Ground state of a quantum tree with four Dirichlet ends

The wires are AB, CE, EH, GI, FO, GO of length 2; FG, IJ, JK of length 3; AC, AD, EF, IL, CO, JO of length 6. On each, the Hamiltonian is −d²/dx². At an end marked O, ψ = 0. At the vertices A to L, ψ is continuous and its outgoing slopes add up to zero. Bound the lowest level λ₁.

Bounds are rounded outwards (lower ones down, upper ones up), and the tabulated energies are rounded up. Gaps come from the printed bounds.

The total length is 57, and cutting AB, AC, AD, EH, IL or JK would isolate a part from O, so rearrangement onto an interval with one free end gives λ₁ ≥ π²/12996 ≥ 0.000759.

The torsion function w solves −w″ = 1. Its vertex values, named after the vertices, obey Σ(own − neighbour's)/ℓ = Σℓ/2, summed over a vertex's wires, of lengths ℓ:

5A − 3B − C − D = 42
−A + B = 2
−A + 5C − 3E = 42
−A + D = 18
−3C + 7E − F − 3H = 30
−E + 6F − 2G = 33
−2F + 8G − 3I = 21
−E + H = 2
−3G + 6I − 2J − L = 33
−2I + 5J − 2K = 36
−2J + 2K = 9
−I + L = 18

So (A, B, C, D, E, F, G, H, I, J, K, L) = (1551, 1571, 891, 1731, 828, 279, 258, 848, 432, 438, 483, 612)/10.

wire | ℓ | w, with x from the first end | maximum | ∫w | ∫w²
AB | 2 | 1551/10 + 2x − x²/2 | 1571/10 at B | 4693/15 | 48943.5
AC | 6 | 1551/10 − 8x − x²/2 | 1551/10 at A | 3753/5 | 96088.9
AD | 6 | 1551/10 + 6x − x²/2 | 1731/10 at D | 5013/5 | 167707.3
CE | 2 | 891/10 − 43x/20 − x²/2 | 891/10 at C | 5177/30 | 14896.3
EF | 6 | 414/5 − 123x/20 − x²/2 | 414/5 at E | 3501/10 | 21946.1
EH | 2 | 414/5 + 2x − x²/2 | 424/5 at H | 2524/15 | 14157.5
FG | 3 | 279/10 + 4x/5 − x²/2 | 28.22 at x = 4/5 | 414/5 | 2286.7
GI | 2 | 129/5 + 97x/10 − x²/2 | 216/5 at I | 209/3 | 2477.2
IJ | 3 | 216/5 + 17x/10 − x²/2 | 44.65 at x = 17/10 | 531/4 | 5874.6
IL | 6 | 216/5 + 6x − x²/2 | 306/5 at L | 1656/5 | 18455.0
JK | 3 | 219/5 + 3x − x²/2 | 483/10 at K | 702/5 | 6576.1
CO | 6 | 891/10 − 237x/20 − x²/2 | 891/10 at C | 2853/10 | 17546.2
FO | 2 | 279/10 − 259x/20 − x²/2 | 279/10 at F | 857/30 | 537.8
GO | 2 | 129/5 − 119x/10 − x²/2 | 129/5 at G | 397/15 | 461.2
JO | 6 | 219/5 − 43x/10 − x²/2 | 219/5 at J | 747/5 | 4690.1

For a positive function, the least value of −w″/w is a lower bound (Barta), so λ₁ ≥ 1/max w ≥ 0.005777. As a trial state, w gives λ₁ ≤ ∫w/∫w² ≈ 4003.6/422645, at most 0.009473.

Grounding one more vertex (ψ = 0 there) gives a lowest level of at most λ₂. The new torsion function peaks at 58.61 for A, 59.03 for B, 84 for C, 59.42 for D, 111 for E, 1128/7 for F, 6423/38 for G, 131.3 for H, 7833/46 for I, 171.6 for J, 172.2 for K and 171.9 for L. With A grounded it has B = 2, C = 32703/1079, D = 18, E = 39399/1079, F = 20643/1079, G = 24426/1079, H = 41557/1079, I = 43821/1079, J = 45399/1079, K = 100509/2158, L = 63243/1079 and peaks at L, so Barta gives λ₂ ≥ 0.0170.

With more digits, the energy of w is 4003.550/422644.6 ≈ 0.0094726, and its variance is 57/422644.6 − 0.0094726² ≈ 4.5135×10⁻⁵. Temple's bound is 0.0094726 − 4.5135×10⁻⁵/(0.017 − 0.0094726), so λ₁ ≥ 0.003476, no better than Barta's 0.005777. Each further step solves −v″ = w and replaces w by v. The table gives its energy and variance, and Temple's bound both with λ₂ ≥ 0.017 and with λ₂ ≥ 0.0244, which an exact count of levels proves.

step | upper | variance | lower, with 0.017 | with 0.0244 | smaller gap/upper | time so far
1 | 0.009473 | 4.5135×10⁻⁵ | 0.003476 | 0.006449 | 32% | <1 ms
2 | 0.0080165 | 2.761×10⁻⁶ | 0.007709 | 0.007847 | 2.1% | 2 ms
3 | 0.0078743 | 2.7×10⁻⁷ | 0.007844 | 0.007857 | 0.22% | 4 ms
4 | 0.00785993 | 2.7×10⁻⁸ | 0.0078569 | 0.0078582 | 0.022% | 7 ms